Bose–Hubbard model on the edge-centred diamond lattice at filling 2

Each site of the infinite edge-centred diamond lattice (a B site divides each bond of a diamond lattice of A sites) holds any number of bosons, n = b†b. An A site (1/3 of all) has 4 neighbours, and a B site has 2 neighbours.
H = −Σ_⟨ij⟩ K_ij + Σ u_i, with K_ij = b_i†b_j + h.c. and u = 15n(n − 1).
Bound e, the lowest energy per site at mean density ⟨n⟩ = 2.

Bounds and percentage ranges are rounded outwards (lower ends down, upper ends up). Gaps and other percentages come from the printed numbers.

Anderson's bound writes H as a sum of overlapping cluster Hamiltonians h, each at least its lowest level. A chemical potential handles the density: replacing u by v = u − 45n shifts e by −90. Each h conserves N = Σ n, so small N can be diagonalized (levels at or near the minimum are rounded down, to certified floors). For the tail of large N, h is bounded by a sum of one-site floors, since ±K_ij ≤ n_i + n_j.
A bond, from A to B, has h = −K₁₂ + ¼v₁ + ½v₂. On |0, 4⟩, |1, 3⟩, |2, 2⟩, |3, 1⟩, |4, 0⟩ it is [0, −2, 0, 0, 0; −2, −135/4, −√6, 0, 0; 0, −√6, −45, −√6, 0; 0, 0, −√6, −135/4, −2; 0, 0, 0, −2, 0]. For N = 0…5 the lowest levels are 0, −22.588, −34.317, −42.26, −45.9877, −43.268. For whole n the floor is 3.75n² − 16n ≥ 8n − 38.25 on A and 7.5n² − 31n ≥ 8n − 49.5 on B, so h ≥ 8N − 87.75, which is at least −39.75 from N = 6 on. So e ≥ 90 + 4/3 × (−45.9877) ≥ 28.683.

For the star of bonds around an A site, let h be 0.88u − 37.7n at the centre, plus the mean of 0.68u − 24.8n − 2.44K over its 4 neighbours. For N = 0…12 the lowest levels are 0, −37.747, −49.536, −56.269, −62.697, −68.832, −74.621, −76.518, −77.956, −78.961, −79.4644, −76.649, −73.167. For whole n the floor is 13.2n² − 53.34n ≥ 3n − 59.88 on the centre and 2.55n² − 9.36n ≥ 3n − 14.52 on each of 4 tips, so h ≥ 3N − 117.96, which is at least −78.96 from N = 13 on.
For the star of bonds around a B site, let h be 0.66u − 29n at the centre, plus the mean of 0.06u − 1.85n − 0.78K over its 2 neighbours. For N = 0…9 the lowest levels are 0, −29.011, −38.273, −39.34, −40.279, −40.501, −40.503, −39.867, −38.947, −37.447. For whole n the floor is 9.9n² − 39.68n ≥ 1.5n − 42.76 on the centre and 0.45n² − 1.765n ≥ 1.5n − 5.86 on each of 2 tips, so h ≥ 1.5N − 54.48, which is at least −39.48 from N = 10 on.
The stars add up to H with u replaced by u − 41.4n, so e ≥ 82.8 + 1/3 × (−79.4644) + 2/3 × (−40.503) ≥ 29.309.

Trial states bound e from above. The best Gutzwiller product of one-site states that was found has n = 2. On-site energy 30 and hopping 0 give e ≤ 30.000. Products of clusters of 2 and 1 sites, holding 1/4 of the bonds, give 29.869. Those of 4 sites, holding 9/16 of the bonds, give 29.702. A pair gas starts from n = 2 everywhere, with energy 30. Exciting a bond to (|3, 1⟩ + |1, 3⟩)/√2 costs Δ = 30, with matrix element τ = 2√3. Let ψ be the square root of a distribution that excites disjoint bonds with weight y² each, y = 0.11. As ψ ≥ 0 and no off-diagonal element of H is positive, other hops can be dropped, and a bond that is excited with probability w adds at most w(Δ − 2τ/y). The monomer–dimer recursion gives w ≥ 0.01141. With 4/3 bonds per site that adds at most −0.501, so e ≤ 29.499.

In the table, a cluster's bonds first have equal weights within a class, each with its share of its ends. Then each u, n and bond gets its own weight. The chemical potential is optimized for every entry. Sectors up to the listed N (lower for a row's smaller clusters) are certified one by one, on symmetric states, which hold the lowest level by Perron–Frobenius. A double star is a bond and every bond that touches it. Gaps from the reweighted bounds to 29.499 are relative to T = 0.958, the size of the retained hopping energy in the pair gas.
clusters | sites | N ≤ | states in the largest sector | e ≥ (equal) | e ≥ (reweighted) | gap | seconds
bonds | 2 | 24 | 25 | 28.683 | 28.683 | 85% | 0.07
stars | 5, 3 | 15 | 295 | 29.220 | 29.310 | 20% | 0.4
double stars | 6 | 28 | 49686 | 29.284 | 29.397 | 11% | 63

Once averaged over the lattice's symmetries, a state has the same ⟨n⟩, ⟨u⟩ and ⟨K⟩ throughout each class, and reweighting exploits that. The optimum of the equally weighted double stars has these uncertified averages:
part | averages | its best share of the class's u or K
α: 1 B site of degree 2 | ⟨n⟩ = 2.00, ⟨u⟩ = 30.64 | 0.80
β: 1 A site of degree 4 | ⟨n⟩ = 2.00, ⟨u⟩ = 31.36 | 0.99
γ: 3 B sites of degree 1 | ⟨n⟩ = 2.00, ⟨u⟩ = 30.41 | 0.20
δ: 1 A site of degree 1 | ⟨n⟩ = 2.00, ⟨u⟩ = 30.57 | 0.01
1 bond α–β | ⟨K⟩ = 0.86 | 0.37
3 bonds β–γ | ⟨K⟩ = 1.11 | 0.41
1 bond α–δ | ⟨K⟩ = 1.24 | 0.22
After reweighting, ⟨u⟩ = 30.51 on B sites, ⟨u⟩ = 30.75 to 31.08 on A sites and ⟨K⟩ = 0.98 on bonds. Leaving the weights of n, of u or of the bonds unoptimized gives 29.311, 29.297 or 29.347. With all weights free, also making equivalent sites agree on every P(n) up to n = 5 gives 29.398. At the reweighted optimum (29.397) the 6-site cluster has N = 12. Thus 29.398 ≤ e ≤ 29.499, and the Gutzwiller bound is too high by 52% to 63% of T.

With the hopping scaled by s, using reweighted stars:
s | e ≥ | Gutzwiller e ≤ | its largest |⟨b⟩|
1/4 | 29.964 | 30.000 | 0
1/2 | 29.846 | 30.000 | 0
3/4 | 29.632 | 30.000 | 0
5/4 | 28.876 | 29.909 | 0.69
3/2 | 28.337 | 29.555 | 0.93
2 | 26.987 | 28.386 | 1.11
As e is concave in s, the true hopping energy at s = 1 is at least (28.337 − 29.499)/0.5 = −2.324 and at most (29.499 − 29.846)/0.5 = −0.694.